An atom without the Pauli principle: 10 bosons around a charge 10

In atomic units and in the continuum, ten bosons of unit mass around a fixed charge 10 have H = Σ (pᵢ²/2 − 10/rᵢ) + Σ 1/rᵢⱼ, with 45 pairs. Bound the lowest energy E.

Final and intermediate bounds are rounded outwards (lower ones down, upper ones up). Gaps and percentages come from the printed numbers.

1. No repulsion. All 10 can be in 1s, so E ≥ −10·10²/2 = −500.

2. Pair projections. Let Pᵢ project particle i on e^(−10r), outside which its energy is at least −25/2. Two particles in e^(−10r) have ⟨r₁₂⟩ = 7/32, so by Cauchy–Schwarz 1/rᵢⱼ ≥ (32/7)PᵢPⱼ. With n = Σ Pᵢ,
H ≥ −125 − 75n/2 + (16/7)n(n − 1).
Raising n lowers this while n < 525/64, so the worst n is 9: E ≥ −125 − 675/2 + 1152/7 = −4171/14 ≥ −298.0.

3. Onsager's inequality with a fitted potential. The kernel (1 − e^(−μr))/r < 1/r is positive definite, and completing its square about a potential u(r)/r with u(0) = 0 gives Σ 1/rᵢⱼ ≥ Σ u(rᵢ)/rᵢ − ½∫(u′² + u″²/μ²)dr − 5μ. Choose a positive orbital φ with the cusp 10, and read off the Φ = u/r that makes it the ground state of p²/2 − 10/r + Φ. The rows are at and near φ's optimized power.
For φ = y·e^(−6.3r) with y = 1/(1 + 3.7r), the level is −19.845 and Φ = 37y + 13.69y². Then u′ = 23.31y² + 27.38y³, u″ = −3.7(46.62y³ + 82.14y⁴) and dr = −dy/(3.7y²), so
∫u′² = (23.31²/3 + 23.31·13.69 + 0.8·13.69²)/3.7 ≤ 175.8, ∫u″² = 3.7·(0.8·23.31² + 4·23.31·13.69 + 36·13.69²/7) ≤ 9898,
and μ = 13 gives E ≥ −10·19.845 − 175.8/2 − 9898/(2·13²) − 65 ≥ −380.7.
For φ = y²·e^(−4.8r) with y = 1/(1 + 2.6r), the level is −11.52 and Φ = 38.48y + 20.28y². Then u′ = 18.2y² + 40.56y³, u″ = −2.6(36.4y³ + 121.68y⁴) and dr = −dy/(2.6y²), so
∫u′² = (18.2²/3 + 18.2·20.28 + 0.8·20.28²)/2.6 ≤ 311.0, ∫u″² = 2.6·(0.8·18.2² + 4·18.2·20.28 + 36·20.28²/7) ≤ 10030,
and μ = 13 gives E ≥ −10·11.52 − 311.0/2 − 10030/(2·13²) − 65 ≥ −365.4.

4. A trial state. All 10 in e^(−ζr), where ⟨1/r₁₂⟩ = 5ζ/8, have ⟨H⟩ = 5ζ² − 100ζ + 225ζ/8. At ζ = 115/16, E ≤ −10·(115/16)²/2 = −66125/256 ≤ −258.3.

Result: −298.0 ≤ E ≤ −258.3. Relative to the trial energy's rise above step 1, 241.7, the gaps are 16.4% (pair projections) and 44.3% (Onsager, fitted orbital). The best product state has −264.4 (uncertified), 33.6 above the lower bound and 6.1 below the upper. For the power 2, the terms in μ come to about 94.7, or 88.4% of that bound's gap of 107.1.

Second case. Ten bosons of unit mass around a fixed charge 12 have H = Σ (pᵢ²/2 − 12/rᵢ) + Σ 1/rᵢⱼ, with 45 pairs.

1. No repulsion. All 10 can be in 1s, so E ≥ −10·12²/2 = −720.

2. Pair projections. Let Pᵢ project particle i on e^(−12r), outside which its energy is at least −18. Two particles in e^(−12r) have ⟨r₁₂⟩ = 35/192, so by Cauchy–Schwarz 1/rᵢⱼ ≥ (192/35)PᵢPⱼ. With n = Σ Pᵢ,
H ≥ −180 − 54n + (96/35)n(n − 1).
Raising n lowers this while n < 315/32, so the worst n is 10: E ≥ −180 − 540 + 1728/7 = −3312/7 ≥ −473.2.

3. Onsager's inequality with a fitted potential. The kernel (1 − e^(−μr))/r < 1/r is positive definite, and completing its square about a potential u(r)/r with u(0) = 0 gives Σ 1/rᵢⱼ ≥ Σ u(rᵢ)/rᵢ − ½∫(u′² + u″²/μ²)dr − 5μ.
For φ = y^0.8·e^(−8.24r) with y = 1/(1 + 4.7r), the level is −33.9488 and Φ = 48.6544y + 15.9048y². Then u′ = 32.7496y² + 31.8096y³, u″ = −4.7(65.4992y³ + 95.4288y⁴) and dr = −dy/(4.7y²), so
∫u′² = (32.7496²/3 + 32.7496·15.9048 + 0.8·15.9048²)/4.7 ≤ 230.0, ∫u″² = 4.7·(0.8·32.7496² + 4·32.7496·15.9048 + 36·15.9048²/7) ≤ 19940,
and μ = 16 gives E ≥ −10·33.9488 − 230.0/2 − 19940/(2·16²) − 80 ≥ −573.5.
For φ = y^1.5·e^(−7.05r) with y = 1/(1 + 3.3r), the level is −24.85125 and Φ = 51.2325y + 20.41875y². Then u′ = 30.81375y² + 40.8375y³, u″ = −3.3(61.6275y³ + 122.5125y⁴) and dr = −dy/(3.3y²), so
∫u′² = (30.81375²/3 + 30.81375·20.41875 + 0.8·20.41875²)/3.3 ≤ 387.7, ∫u″² = 3.3·(0.8·30.81375² + 4·30.81375·20.41875 + 36·20.41875²/7) ≤ 17890,
and μ = 15 gives E ≥ −10·24.85125 − 387.7/2 − 17890/(2·15²) − 75 ≥ −557.2.
For φ = y³·e^(−4.8r) with y = 1/(1 + 2.4r), the level is −11.52 and Φ = 51.84y + 34.56y². Then u′ = 17.28y² + 69.12y³, u″ = −2.4(34.56y³ + 207.36y⁴) and dr = −dy/(2.4y²), so
∫u′² = (17.28²/3 + 17.28·34.56 + 0.8·34.56²)/2.4 ≤ 688.5, ∫u″² = 2.4·(0.8·17.28² + 4·17.28·34.56 + 36·34.56²/7) ≤ 21050,
and μ = 16 gives E ≥ −10·11.52 − 688.5/2 − 21050/(2·16²) − 80 ≥ −580.6.

4. A trial state. All 10 in e^(−ζr), where ⟨1/r₁₂⟩ = 5ζ/8, have ⟨H⟩ = 5ζ² − 120ζ + 225ζ/8. At ζ = 147/16, E ≤ −10·(147/16)²/2 ≤ −422.0.

Result: −473.2 ≤ E ≤ −422.0. Relative to the trial energy's rise above step 1, 298, the gaps are 17.2% (pair projections) and 45.4% (Onsager, fitted orbital). The best product state has −427.9 (uncertified). For the power 1.5, the terms in μ come to about 114.8, or 84.9% of that bound's gap of 135.2.

Third case. Ten bosons of unit mass around a fixed charge 15 have H = Σ (pᵢ²/2 − 15/rᵢ) + Σ 1/rᵢⱼ, with 45 pairs.

1. No repulsion. All 10 can be in 1s, so E ≥ −10·15²/2 = −1125.

2. Pair projections. Let Pᵢ project particle i on e^(−15r), outside which its energy is at least −225/8. Two particles in e^(−15r) have ⟨r₁₂⟩ = 7/48, so by Cauchy–Schwarz 1/rᵢⱼ ≥ (48/7)PᵢPⱼ. With n = Σ Pᵢ,
H ≥ −1125/4 − 675n/8 + (24/7)n(n − 1).
Raising n lowers this while n < 1575/128, so the worst n is 10: E ≥ −1125/4 − 3375/4 + 2160/7 = −5715/7 ≥ −816.5.

3. Onsager's inequality with a fitted potential. The kernel (1 − e^(−μr))/r < 1/r is positive definite, and completing its square about a potential u(r)/r with u(0) = 0 gives Σ 1/rᵢⱼ ≥ Σ u(rᵢ)/rᵢ − ½∫(u′² + u″²/μ²)dr − 5μ.
For φ = y^0.5·e^(−11.5r) with y = 1/(1 + 7r), the level is −66.125 and Φ = 64.75y + 18.375y². Then u′ = 46.375y² + 36.75y³, u″ = −7(92.75y³ + 110.25y⁴) and dr = −dy/(7y²), so
∫u′² = (46.375²/3 + 46.375·18.375 + 0.8·18.375²)/7 ≤ 262.8, ∫u″² = 7·(0.8·46.375² + 4·46.375·18.375 + 36·18.375²/7) ≤ 48060,
and μ = 20 gives E ≥ −10·66.125 − 262.8/2 − 48060/(2·20²) − 100 ≥ −952.8.
For φ = y·e^(−10.4r) with y = 1/(1 + 4.6r), the level is −54.08 and Φ = 69y + 21.16y². Then u′ = 47.84y² + 42.32y³, u″ = −4.6(95.68y³ + 126.96y⁴) and dr = −dy/(4.6y²), so
∫u′² = (47.84²/3 + 47.84·21.16 + 0.8·21.16²)/4.6 ≤ 463.8, ∫u″² = 4.6·(0.8·47.84² + 4·47.84·21.16 + 36·21.16²/7) ≤ 37650,
and μ = 20 gives E ≥ −10·54.08 − 463.8/2 − 37650/(2·20²) − 100 ≥ −919.8.
For φ = y²·e^(−9r) with y = 1/(1 + 3r), the level is −40.5 and Φ = 72y + 27y². Then u′ = 45y² + 54y³, u″ = −3(90y³ + 162y⁴) and dr = −dy/(3y²), so
∫u′² = (45²/3 + 45·27 + 0.8·27²)/3 = 824.4, ∫u″² = 3·(0.8·45² + 4·45·27 + 36·27²/7) ≤ 30690,
and μ = 20 gives E ≥ −10·40.5 − 824.4/2 − 30690/(2·20²) − 100 ≥ −955.6.

4. A trial state. All 10 in e^(−ζr), where ⟨1/r₁₂⟩ = 5ζ/8, have ⟨H⟩ = 5ζ² − 150ζ + 225ζ/8. At ζ = 195/16, E ≤ −10·(195/16)²/2 ≤ −742.6.

Result: −816.5 ≤ E ≤ −742.6. Relative to the trial energy's rise above step 1, 382.4, the gaps are 19.3% (pair projections) and 46.3% (Onsager, fitted orbital). The best product state has −748.4 (uncertified). For the power 1, the terms in μ come to about 147.1, or 83.0% of that bound's gap of 177.2.